Certifying the spin gap of the cyclononatetraenyl radical in the extended Hubbard model

The molecule is C₉H₉, with the SMILES [CH]1C=CC=CC=CC=C1. Its nine carbons, numbered in that order, have one π orbital each, and the nine bonds are 1–2–…–9 and 1–9. The Hamiltonian is H = −t Σ hᵢⱼ + U Σ nᵢ↑nᵢ↓ + V Σ (nᵢ − 1)(nⱼ − 1), where hᵢⱼ = Σσ (c†ᵢσ cⱼσ + h.c.) hops along a bond. Here t = 1, U = 4 and V = 1.5 on the bonds, so energies are in units of t.

For nine π electrons in this finite lattice model, E(S) is the lowest energy with total spin S. Which spin lies lowest, and by how much?

Bounds are rounded outwards (lower ones down, upper ones up). Gaps and percentages come from the rounded numbers.

The Hückel levels are −2, −1.532 (twice), −0.347 (twice), 1 (twice) and 1.879 (twice), so nine free electrons leave an open shell, with three in the two orbitals at −0.347. The odd ring on atoms 1, 2, 3, 4, 5, 6, 7, 8 and 9 puts the graph outside Lieb's theorem. The table has the first four of the five possible spins.

S | multiplets | free electrons | E(S) ≤ (numerical eigenvector)
1/2 | 8,820 | −11.17 | −6.482
3/2 | 5,760 | −9.82 | −5.534
5/2 | 1,215 | −7.29 | −3.951
7/2 | 80 | −3.88 | −2.038

The trial states suggest Δ = E(3/2) − E(1/2) ≈ 0.948, but a positive lower bound on Δ needs a lower bound on E(3/2) above −6.482. We minimize ⟨H⟩ over moments for which ⟨A†B⟩ is a positive semidefinite matrix, and verify the dual solution in interval arithmetic. The sector enters as ⟨A†Z⟩ = 0 for Z = Σnᵢ − 9 and the total Sᶻ − S and S⁺, which annihilate a multiplet's top state. Moments are averaged over the 18 permutations of the atoms that preserve H. Rung 0 draws A and B from 1, cᵢσ, nᵢ, nᵢ↑nᵢ↓, cᵢ↑cᵢ↓ and the spins Sᵢ, and each later rung adds a family, all together with adjoints, spin-rotated images and i ↔ j.

rung | added | moments | seconds | E(1/2) ≥ | E(3/2) ≥ | Δ ≥ | Δ ≤
0 | – | 43 and 43 | 0.3 | −11.171 | −9.823 | −3.341 | 5.637
1 | nᵢ↓cᵢ↑ on the 9 atoms | 59 and 59 | 0.3 | −9.089 | −7.962 | −1.480 | 3.555
2 | c†c and cc on all 36 pairs (the D, Q and G conditions) | 367 and 367 | 15 | −6.838 | −5.810 | 0.672 | 1.304
3 | Sᶻᵢcⱼ↑ + S⁻ᵢcⱼ↓ on the 9 bonds | 403 and 403 | 16 | −6.836 | −5.810 | 0.672 | 1.302
4 | nᵢcⱼ↑ on the 9 bonds | 466 and 466 | 18 | −6.813 | −5.806 | 0.676 | 1.279
5 | c†ⱼ↓cᵢ↑cᵢ↓ on the 9 bonds | 552 and 552 | 22 | −6.789 | −5.801 | 0.681 | 1.255
6 | Sᶻᵢcₖ↑ + S⁻ᵢcₖ↓ on the 9 pairs i, k two bonds apart | 663 and 663 | 25 | −6.775 | −5.794 | 0.688 | 1.241
7 | the spin-½ parts of c†cc, one factor per atom, on the 9 connected triples | 1114 and 1114 | 61 | −6.676 | −5.714 | 0.768 | 1.142

Rung 2 is the first to prove Δ > 0, and the last bracket is 39% as wide as the expected gap. For the other spins, rung 2 without the condition on S⁺ gives E(S) ≥ −4.100 for all S ≥ 5/2. So the ground state is a doublet, and these bounds put every other spin at least 0.768 higher. The differences of each rung's two lower bounds, 1.127, 1.028, 1.026, 1.007, 0.988, 0.981 and 0.962 from rung 1 on, are only estimates. At rung 7, a rotation-invariant mixture with only ⟨S²⟩ ≥ 15/4 has 519 moments and gives E(3/2) ≥ −6.252, a loss of 0.538. Keeping Sᶻ = 3/2 but dropping the condition on S⁺ gives −5.714, with no loss at these digits.

Some uncertified moments at rung 7, beside the symmetry-averaged trial states', are:

moment | S = 1/2, optimum | S = 1/2, trial | S = 3/2, optimum | S = 3/2, trial
⟨Sᶻ₁⟩ | 0.056 | 0.056 | 0.167 | 0.167
⟨h₁₂⟩ | 1.084 | 1.087 | 0.931 | 0.930
electrons per orbital at −2.000 | 1.912 | 1.920 | 1.876 | 1.874
electrons per orbital at −1.532 | 1.880 | 1.880 | 1.780 | 1.779
electrons per orbital at −0.347 | 1.362 | 1.359 | 1.107 | 1.108
electrons per orbital at 1.000 | 0.206 | 0.213 | 0.534 | 0.534
electrons per orbital at 1.879 | 0.096 | 0.089 | 0.140 | 0.142

For other values of V the first rungs give these lower bounds on Δ.

V | E(1/2) ≤ | E(3/2) ≤ | difference | rung 1 | rung 2 | rung 3 | rung 4 | rung 5 | rung 6 | rung 7
0 | −5.016 | −4.317 | 0.699 | −0.120 | 0.405 | 0.417 | 0.429 | 0.458 | 0.475 | 0.508
0.5 | −5.425 | −4.667 | 0.758 | −0.470 | 0.475 | 0.480 | 0.495 | 0.524 | 0.537 | 0.573
1 | −5.903 | −5.068 | 0.835 | −0.921 | 0.556 | 0.557 | 0.569 | 0.591 | 0.603 | 0.654
2 | −7.249 | −6.087 | 1.162 | −2.119 | 0.852 | 0.852 | 0.853 | 0.853 | 0.853 | 0.962
4 | −16.348 | −10.539 | 5.809 | −2.672 | 3.439 | 3.439 | 3.446 | 3.459 | 3.485 | 3.686